The first gap of the optical superlattice 0.6 cos 2x + 2 cos 8x − 2 cos 10x

An atom on the infinite line has H = −d²/dx² + V with V = 0.6 cos 2x + 2 cos 8x − 2 cos 10x, of period π, in recoil units. Bound the gap between bands 1 and 2.

Bounds are rounded outwards (lower ones down, upper ones up). Percentages, and bounds on the gap for this V, come from the printed numbers.

V is even, so by Floquet theory gap n lies between the levels aₙ and bₙ that grow out of cos nx and sin nx. Here they are a₁ and b₁, of antiperiod π. Subdividing the period proves V ≥ v = −4.23, against −4.6 from the amplitudes alone.

a₁ is the lowest level among cos x, cos 3x, cos 5x, …, where
V cos x = 0.3 cos x + 0.3 cos 3x + cos 7x − cos 11x
V cos 3x = 0.3 cos x + 1.3 cos 5x − cos 7x + cos 11x − cos 13x
V cos 5x = 1.3 cos 3x − cos 5x + 0.3 cos 7x + cos 13x − cos 15x
V cos 7x = cos x − cos 3x + 0.3 cos 5x + 0.3 cos 9x + cos 15x − cos 17x
Twice the mean of f(H − E)g, for f and g up to cos 7x, is the matrix

  [1.3 − E, 0.3, 0, 1]
  [0.3, 9 − E, 1.3, −1]
  [0, 1.3, 24 − E, 0.3]
  [1, −1, 0.3, 49 − E]

At E = 1.266 its pivots in Gaussian elimination (exact in sign) are 0.0340, 5.09, 22.4 and −1.00. As one is negative, min–max gives a₁ < 1.266. On the omitted waves H − E ≥ q² + v − E, where q ≥ 9 is the wave number. So the Schur complement is at least the matrix minus Σ uuᵀ/(q² + v − E), with u each wave's column of couplings. For the lower bound take E = 1.256:

omitted | u | denominator
cos 9x | (0, 0, 0, 0.3) | 81 − 4.23 − 1.256 = 75.514
cos 11x | (−1, 1, 0, 0) | 121 − 4.23 − 1.256 = 115.514
cos 13x | (0, −1, 1, 0) | 169 − 4.23 − 1.256 = 163.514
cos 15x | (0, 0, −1, 1) | 225 − 4.23 − 1.256 = 219.514
cos 17x | (0, 0, 0, −1) | 289 − 4.23 − 1.256 = 283.514

The entries that change are
(1, 1): 0.044 − 1/115.514 ≈ 0.035343
(1, 2): 0.3 + 1/115.514 ≈ 0.308657
(2, 2): 7.744 − 1/115.514 − 1/163.514 ≈ 7.729227
(2, 3): 1.3 + 1/163.514 ≈ 1.306116
(3, 3): 22.744 − 1/163.514 − 1/219.514 ≈ 22.733329
(3, 4): 0.3 + 1/219.514 ≈ 0.304556
(4, 4): 47.744 − 0.09/75.514 − 1/219.514 − 1/283.514 ≈ 47.734725

The pivots become 0.0353, 5.03, 22.4 and 0.263. As none is negative, a₁ ≥ 1.256.

b₁ is the lowest level among sin x, sin 3x, sin 5x, …, where
V sin x = −0.3 sin x + 0.3 sin 3x − sin 7x + 2 sin 9x − sin 11x
V sin 3x = 0.3 sin x − 0.7 sin 5x + sin 7x + sin 11x − sin 13x
V sin 5x = −0.7 sin 3x + sin 5x + 0.3 sin 7x + sin 13x − sin 15x
V sin 7x = −sin x + sin 3x + 0.3 sin 5x + 0.3 sin 9x + sin 15x − sin 17x
Up to sin 7x the matrix is

  [0.7 − E, 0.3, 0, −1]
  [0.3, 9 − E, −0.7, 1]
  [0, −0.7, 26 − E, 0.3]
  [−1, 1, 0.3, 49 − E]

At E = 0.667 its pivots are 0.0330, 5.61, 25.2 and −0.231. As one is negative, b₁ < 0.667. For the lower bound take E = 0.604:

omitted | u | denominator
sin 9x | (2, 0, 0, 0.3) | 81 − 4.23 − 0.604 = 76.166
sin 11x | (−1, 1, 0, 0) | 121 − 4.23 − 0.604 = 116.166
sin 13x | (0, −1, 1, 0) | 169 − 4.23 − 0.604 = 164.166
sin 15x | (0, 0, −1, 1) | 225 − 4.23 − 0.604 = 220.166
sin 17x | (0, 0, 0, −1) | 289 − 4.23 − 0.604 = 284.166

The entries that change are
(1, 1): 0.096 − 4/76.166 − 1/116.166 ≈ 0.034875
(1, 2): 0.3 + 1/116.166 ≈ 0.308608
(1, 4): −1 − 0.6/76.166 ≈ −1.007878
(2, 2): 8.396 − 1/116.166 − 1/164.166 ≈ 8.381300
(2, 3): −0.7 + 1/164.166 ≈ −0.693909
(3, 3): 25.396 − 1/164.166 − 1/220.166 ≈ 25.385367
(3, 4): 0.3 + 1/220.166 ≈ 0.304542
(4, 4): 48.396 − 0.09/76.166 − 1/220.166 − 1/284.166 ≈ 48.386757

The pivots become 0.0349, 5.65, 25.3 and 1.76. As none is negative, b₁ ≥ 0.604.

So 0.589 ≤ a₁ − b₁ ≤ 0.662. With other numbers of waves in each sector:

waves | b₁ | a₁ | uncertainty/gap | time
1 | [0.59, 0.71] | [1.242, 1.301] | 28% | 2 ms
2 | [0.603, 0.690] | [1.253, 1.289] | 19% | 2 ms
3 | [0.603, 0.690] | [1.253, 1.289] | 19% | 2 ms
4 | [0.604, 0.667] | [1.2561, 1.2656] | 11% | 2 ms
5 | [0.6074, 0.6170] | [1.2561, 1.2656] | 2.9% | 2 ms
6 | [0.607811, 0.607836] | [1.256456, 1.256476] | 0.0069% | 2 ms
7 | [0.607811, 0.607826] | [1.2564569, 1.2564618] | 0.0031% | 2 ms
8 | [0.607811, 0.607823] | [1.2564569, 1.2564591] | 0.0022% | 2 ms
9 | [0.6078120, 0.6078155] | [1.25645698, 1.25645739] | 0.00060% | 3 ms

The gap therefore lies in [0.64864148, 0.64864539].

A band's Wannier function is centred on x = 0 if its two edges have the same parity, and on π/2 otherwise (Kohn, Zak). Certified with up to 24 waves, and rounded outwards:

band | bottom | top | centre
1 | a₀ ≥ −0.104 | b₁ ≤ 0.608 | π/2
2 | a₁ ≥ 1.256 | b₂ ≤ 3.924 | π/2
3 | a₂ ≥ 3.978 | a₃ ≤ 8.861 | 0

Changing one amplitude:

amplitude of cos 10x | a₁ − b₁
2 | [0.549, 0.550]
0 | [0.599, 0.600]
−1 | [0.623, 0.624]
−2 | [0.648, 0.649]
−4 | [0.698, 0.699]
−6 | [0.747, 0.748]